¹²⁰Nd in the d5/2–g7/2 shell model with a Gaussian force

¹²⁰Nd is modelled as ten protons and ten neutrons outside an inert ¹⁰⁰Sn core, in the finite basis of the orbits 1d5/2 and 0g7/2 at ε = 0 and 0.2 MeV. They interact only through the force v exp(−r₁₂²/b²), for oscillator orbitals of length b, with v = −36, −24, 0 and 0 MeV in triplet-even, singlet-even, triplet-odd and singlet-odd states. Bound the ground-state energy E, the lowest of 76,475 levels.

Bounds are rounded outwards (lower ones down, upper ones up). Gaps come from the printed numbers.

Diagonal elements of the interaction V, in MeV:
d5/2–d5/2, J = 0…5: −1.19, −1.06, −0.44, −0.89, −0.22, −1.67
d5/2–g7/2, J = 1…6: −2.30, −1.30, −0.94, −0.78, −0.56, −1.05 (T = 0) and 0, −0.07, −0.06, −0.17, −0.10, −0.59 (T = 1)
g7/2–g7/2, J = 0…7: −1.07, −1.27, −0.51, −0.77, −0.24, −0.75, −0.12, −1.82
Between J = 0 pairs in d5/2, g7/2, V ≈ [−1.19, −0.38; −0.38, −1.07].

Average over all determinants of protons (d5/2)⁶ (g7/2)⁴, neutrons (d5/2)⁶ (g7/2)⁴. Pair counts times means of the unrounded V, isospin 0 then 1, are 21·(−1.3225) + 45·(−0.3608) for d5/2–d5/2, 24·(−0.9762) + 72·(−0.2298) for d5/2–g7/2 and 9·(−1.2441) + 19·(−0.2648) for g7/2–g7/2. With Σε = 1.6, this centroid gives E ≤ −98.61.

H is the sum over 190 pairs of V + (ε₁ + ε₂)/19, whose lowest eigenvalues, with their (J, T), are at least −2.515 (1, 0), −1.802 (7, 0), −1.682 (5, 0), −1.510 (0, 1), −1.288 (2, 0), −1.253 (1, 0), −1.059 (3, 0) and −1.044 (6, 0). So E ≥ 190·(−2.515) ≥ −477.85. By Yang's bound one pair state holds at most 20·10/(2·28) = 25/7 pairs, so filling the multiplets gives E ≥ (75/7)·(−2.515) + (375/7)·(−1.802) + (275/7)·(−1.682) + (75/7)·(−1.510) + (125/7)·(−1.288) + (75/7)·(−1.253) + 25·(−1.059) + (155/7)·(−1.044) ≥ −291.76.

Minimizing ⟨H⟩ over two-body density matrices that obey necessary conditions gives a lower bound. Coupled to good angular momentum, the matrix has 43 entries. D, Q and G require ⟨O†O⟩ ≥ 0 for O = aa, a†a† and a†a, and T1 and T2 require ⟨O†O + OO†⟩ ≥ 0 for a†a†a† and a†a†a, in blocks labelled by the rank and isospin of O. Where a row's optimum clearly violates a block not yet imposed, one is named.
conditions | blocks, largest size | E ≥ | gap | violated eigenvalue | time
D | 14, 3 | −477.83 | 7307% | G(0, 1): −13 | 20 ms
DQ | 28, 3 | −150.15 | 907% | G(0, 1): −1.7 | 60 ms
DG | 30, 4 | −109.25 | 108% | Q(4, 1): −0.21 | 60 ms
DQG | 44, 4 | −106.54 | 55% | T2(3/2, 1/2): −0.18 | 80 ms
+T1 | 63, 17 | −106.54 | 55% | T2(3/2, 1/2): −0.18 | 0.2 s
+T2 | 84, 49 | −104.47 | 14% | – | 1 s
From above, Hartree–Fock (0.3 s) gives −102.22 and diagonalization (76,475 states, 18 s) gives −103.73. So −104.47 ≤ E ≤ −103.73 MeV, with the lower bound from the +T2 row, whose own certificate isn't printed. Gaps to that upper bound are shares of 5.12 MeV, the trial state's gain below the centroid.

In the trial state, the DQG certificate's squares make up its gap of 2.81 MeV (G 57%, Q 43%). Of its 16 G blocks, these matter most. Listed, from unrounded values, are the lowest eigenvalue at the DQ optimum, the MeV lost if the block is dropped, its squares' value in the trial state, and the main transitions in its leading square.
block | eigenvalue | loss | value | transitions
(0, 1) | −1.72 | 13 | 0.09 | 57% g7/2→g7/2, 43% d5/2→d5/2
(1, 1) | −0.97 | 2.8 | 0.51 | 48% g7/2→g7/2, 27% g7/2→d5/2, 15% d5/2→d5/2
(1, 0) | −1.70 | 1.6 | 0.05 | 68% g7/2→d5/2, 26% d5/2→d5/2
(3, 0) | −1.64 | 1.4 | 0.18 | 52% g7/2→g7/2, 30% d5/2→d5/2, 17% g7/2→d5/2
(5, 0) | −1.62 | 1.4 | 0.27 | 45% g7/2→d5/2, 35% d5/2→d5/2, 13% g7/2→g7/2
(2, 1) | −1.67 | 0.21 | 0.47 | 85% g7/2→g7/2, 14% d5/2→d5/2

The orbits' occupations (uncertified), and the number of pairs in the fullest J = 0 isotriplet, with I the total spin:
optimum | d5/2 | g7/2 | pairs | ⟨I²⟩
DQ | 8.43 | 11.57 | 1.34 | −550.0
DQG | 9.18 | 10.82 | 3.05 | 0.0
+T1 | 9.18 | 10.82 | 3.05 | 0.0
+T2 | 10.27 | 9.73 | 2.94 | 3.6
Hartree–Fock | 11.94 | 8.06 | 2.97 | 24.8
diagonalization | 10.87 | 9.13 | 3.36 | 0.0

With ⟨H⟩ ≤ −103.73 added, the last rung proves that the lowest state has, on average, 8.13 to 11.94 nucleons in d5/2 and 8.06 to 11.87 in g7/2. So d5/2 holds at least 0.06 fewer than the 12 of simple filling.